Closed-form bounds for a C₂₄H₁₆ non-Kekulé diradical with five hexagons in the Hubbard model

The molecule is C₂₄H₁₆, with the SMILES [CH2]c1cc2cccc3c2c(c1-c1ccccc1)-c1ccccc1[CH]3. Its 24 carbons, numbered in that order, have one π orbital each, and the 28 bonds are 1–2–…–17, 18–19–…–24, 2–11, 4–9, 8–24, 10–18, 12–17 and 18–23. The Hamiltonian is H = −t Σ hᵢⱼ + U Σ nᵢ↑nᵢ↓, where hᵢⱼ = Σσ (c†ᵢσ cⱼσ + h.c.) hops along a bond. Here t = 1 and U = 2.4, so energies are in units of t.

We bracket E₀, the lowest energy of this finite lattice model with 24 π electrons, from the bond graph and its spectrum. Working figures are rounded, while bounds come from interval arithmetic.

Bounds are rounded outwards (lower ones down, upper ones up), and working figures to the nearest. Gaps and percentages come from the printed bounds, and a percentage after “at least” is rounded down.

The graph is bipartite, with the 13 atoms 1, 3, 5, 7, 9, 11, 13, 15, 17, 18, 20, 22 and 24 on one sublattice and 11 on the other, so by Lieb's theorem the ground state has spin 1. Its adjacency matrix A has two zero eigenvalues, and the others are ±x, where y = x² solves y¹¹ − 28y¹⁰ + 337y⁹ − … − 1202 = 0. So x = 2.57945, 2.18084, 2.07162, 1.81425, 1.51627, 1.33415, 1.21903, 1 (three times) and 0.66496. Dropping the repulsion gives E₀ ≥ −2Σx ≥ −32.762.

Langer and Mattis's bound splits H − 14.4 by spin, into two copies of Tσ + 0.6Σsᵢ(nᵢσ − ½), where Tσ is one spin's hopping and sᵢ = 2nᵢ,−σ − 1 = ±1 is conserved. With s the diagonal matrix of those signs, each is at least −½tr√(A² + 0.36 − 0.6(As + sA)). Changing sign on one sublattice reverses only the last term, so by concavity it can be dropped:
E₀ ≥ 14.4 − tr√(A² + 0.36) ≈ 14.4 − 2(2.6483 + 2.2619 + 2.1568 + 1.9109 + 1.6307 + 1.4629 + 1.3587 + 3×1.1662 + 0.8956) − 2×0.6 = −22.4488, and the certified bound is E₀ ≥ −22.449.

Counting closed walks avoids the eigenvalues. From tr A² = 56, Jensen's inequality gives E₀ ≥ 14.4 − 24√(7/3 + 0.36) ≥ −24.988. The graph has 28 bonds, 41 two-bond paths, 61 three-bond paths, nine three-armed stars and five 6-cycles, so tr A⁴ = 2×28 + 4×41 = 220 and tr A⁶ = 2×28 + 12×41 + 6×61 + 12×9 + 12×5 = 1082. The Gauss rule with these moments of y = x² has nodes at the roots of 134y² − 853y + 762, 1.0748 and 5.2909, with weights 16.8358 and 7.1642. It can only overestimate √(y + 0.36), whose fourth derivative is negative, so E₀ ≥ −22.797, which recovers 86% of the 2.539 that Jensen lost.

For upper bounds, let the two spins fill the negative levels of −A with opposite staggered potentials ±Δ. At Δ = 0.5, with ω = √(x² + Δ²), each eigenvalue ±x contributes −x²/ω to the hopping energy and Δ/ω to the total staggered moment.

x | eigenvalues | ω | x²/ω | Δ/ω
2.57945 | 2 | 2.62746 | 2.53232 | 0.19030
2.18084 | 2 | 2.23742 | 2.12569 | 0.22347
2.07162 | 2 | 2.13111 | 2.01379 | 0.23462
1.81425 | 2 | 1.88189 | 1.74904 | 0.26569
1.51627 | 2 | 1.59658 | 1.44000 | 0.31317
1.33415 | 2 | 1.42477 | 1.24929 | 0.35093
1.21903 | 2 | 1.31759 | 1.12784 | 0.37948
1.00000 | 6 | 1.11803 | 0.89443 | 0.44722
0.66496 | 2 | 0.83197 | 0.53148 | 0.60098
0.00000 | 2 | 0.50000 | 0.00000 | 1.00000

The hopping energy is −30.90548, and the moment per atom is m = 0.408358. Each atom's double occupancy is (1 − mᵢ²)/4, and uneven moments only lower the total, so this spin-density wave's repulsion is at most 14.4(1 − m²) ≈ 11.99871, and E₀ ≤ −18.906. A self-consistent unrestricted determinant reaches −19.037, with |n↑ − n↓| = 0.76 (1), 0.52 (3), 0.50 (24), 0.44 (5, 7), 0.40 (11), 0.37 (22), 0.36 (6), 0.35 (19), 0.33 (20), 0.32 (2, 13, 17, 21), 0.30 (10, 15), 0.28 (4, 9, 14, 16, 18), 0.27 (8), 0.25 (23) and 0.24 (12) on the atoms in brackets.

A product of singlets puts the six-electron ground state on the hexagons {2, 3, 4, 9, 10, 11}, {12, 13, 14, 15, 16, 17} and {18, 19, 20, 21, 22, 23} (at most −4.9928 each) and the two-electron one on 6–7 and 8–24 (1.2 − √5.44 = −1.1324 each), and leaves one electron on each of atoms 1 and 5. The other eight bonds average to zero, so E₀ ≤ −17.243.

With the unrestricted determinant, −22.449 ≤ E₀ ≤ −19.037, a gap of 18% of that state's binding energy from separate atoms. A matrix-product state of bond dimension 200 reaches −20.875, so at least 53% of that gap is on the upper side. The ground state is also a trial state at any other U′, with energy E₀ + (U′ − 2.4)D, where D = Σ⟨nᵢ↑nᵢ↓⟩. Langer and Mattis's bound is −30.146 at U′ = 0.5 and −16.021 at U′ = 5, so (−16.021 + 20.875)/2.6 ≤ D ≤ (−20.875 + 30.146)/1.9. The mean double occupancy D/24 therefore lies between 0.077 and 0.204.